A Delsarte–Yudin test of an eigenspace embedding of the Johnson graph J(11, 4) as a ground state of 1/(r² + 2) on S¹⁰⁹

N = 330 classical particles lie on the unit sphere in ℝ¹¹⁰, and r is the chord between two. The energy E sums 1/(r² + 2) over all 54285 pairs, and E₀ is its minimum. The candidate is the vertices of the Johnson graph J(11, 4), which is distance-regular with intersection array {28, 18, 10, 4; 1, 4, 9, 16}, projected on the eigenspace 1 of its adjacency matrix and normalized.

Bounds are rounded outwards (lower ones down, upper ones up). Unlike other decimals, differences from a bound (also as percentages) use its printed value.

A vertex has 28, 126, 140, 35 others at graph distances 1, 2, 3, 4. The eigenvalue equation for the inner products t_i at distance i reads 28t₁ = 1, 1 + 9t₁ + 18t₂ = t₁, 4t₁ + 14t₂ + 10t₃ = t₂, 9t₂ + 15t₃ + 4t₄ = t₃, so they are 1/28, −1/14, 11/140, −4/35. Their squares sum to 3 over all vertices, which confirms the dimension 330/3 = 110.

With t = x·y = 1 − r²/2, a pair has f(t) = 1/(4 − 2t). The zonal polynomials of S¹⁰⁹ are P₁ = t, P₂ = (110t² − 1)/109, P₃ = (112t³ − 3t)/109, P₄ = (4256t⁴ − 224t² + 1)/4033, … Decimals are calculated from unrounded values, and then rounded.
t | partners n | f | P₂ | P₃ | P₄
−4/35 | 35 | 35/148 | 107/26705 | 1076/667625 | −0.00029746
−1/14 | 126 | 7/29 | −43/10682 | 17/10682 | −11/1383319
1/28 | 28 | 14/55 | −337/42728 | −5/5341 | 1979/11066552
11/140 | 140 | 70/269 | −629/213640 | −1111/667625 | −5.4712×10⁻⁵
So E/N = ½ Σ n f = 41.12466. The candidate's structure factors S_k = 1 + Σ n P_k are S₁ = 0, S₂ = 0, S₃ = 19032/19075, S₄ = 974187/988085, so it's a 2-design. Any configuration's S_k are sums of squares, and for h = Σ c_k P_k,
2E/N = 330c₀ − h(1) + Σ n (f − h) + Σ_(k≥1) c_k S_k.
A bound needs h ≤ f and c₁, c₂, … ≥ 0.

Interpolating f at its own −4/35, −4/35, −1/14, −1/14, 1/28, 1/28, 11/140, 11/140 gives Newton coefficients 35/148, 1225/10952, 8575/158804, 60025/2302658, 0.01327083, 0.006756059, 0.003516164, 0.001829974, and h = 0.250572 + 0.1258464 P₁ + 0.06275993 P₂ + 0.03108222 P₃ + 0.01527858 P₄ + 0.007442747 P₅ + 0.003435747 P₆ + 0.001523181 P₇. It proves E₀/N ≥ 41.0954, and misses the candidate by (c₃S₃ + c₄S₄ + c₅S₅ + c₆S₆ + c₇S₇)/2 ≈ 0.029.

In an ideal 3-design, the 329 partners would have Σt = −1, Σt² = 2, Σt³ = −1. Gauss quadrature puts them at the roots of 219t² + 109t − 1, that is at −0.5067, 0.009, with weights 7.69, 321.31. Let h touch f nearby. The divided differences of f at −1/2, −1/2, 0, 0 are
order 0: 1/5, 1/5, 1/4, 1/4
order 1: 2/25, 1/10, 1/8
order 2: 1/25, 1/20
order 3: 1/50
Newton's products expand as
t + 1/2 = 1/2 + P₁
(t + 1/2)² = 57/220 + P₁ + (109/110) P₂
(t + 1/2)²t = 1/110 + (31/112) P₁ + (109/110) P₂ + (109/112) P₃
So h = 689/2750 + (703/5600) P₁ + (327/5500) P₂ + (109/5600) P₃. The slack f − h = (1/50)(t + 1/2)²t²/(2 − t) is nonnegative on [−1, 1). Hence E₀/N ≥ (330c₀ − h(1))/2 = (330 × 689/2750 − 91/200)/2, and
41.1125 ≤ E₀/N ≤ 41.1247.

These bounds differ by 0.0122, which is 13% of the 0.0944 saved over random positions. Of the slack, 2.6% comes from t = −4/35, 4.7% from t = −1/14, 0.4% from t = 1/28, 12.4% from t = 11/140 and 79.9% from S₃.

Lower degrees give 41.062 (degree 1, contacts at −0.003) and 41.104 (degree 2, contacts at −1, 0.003).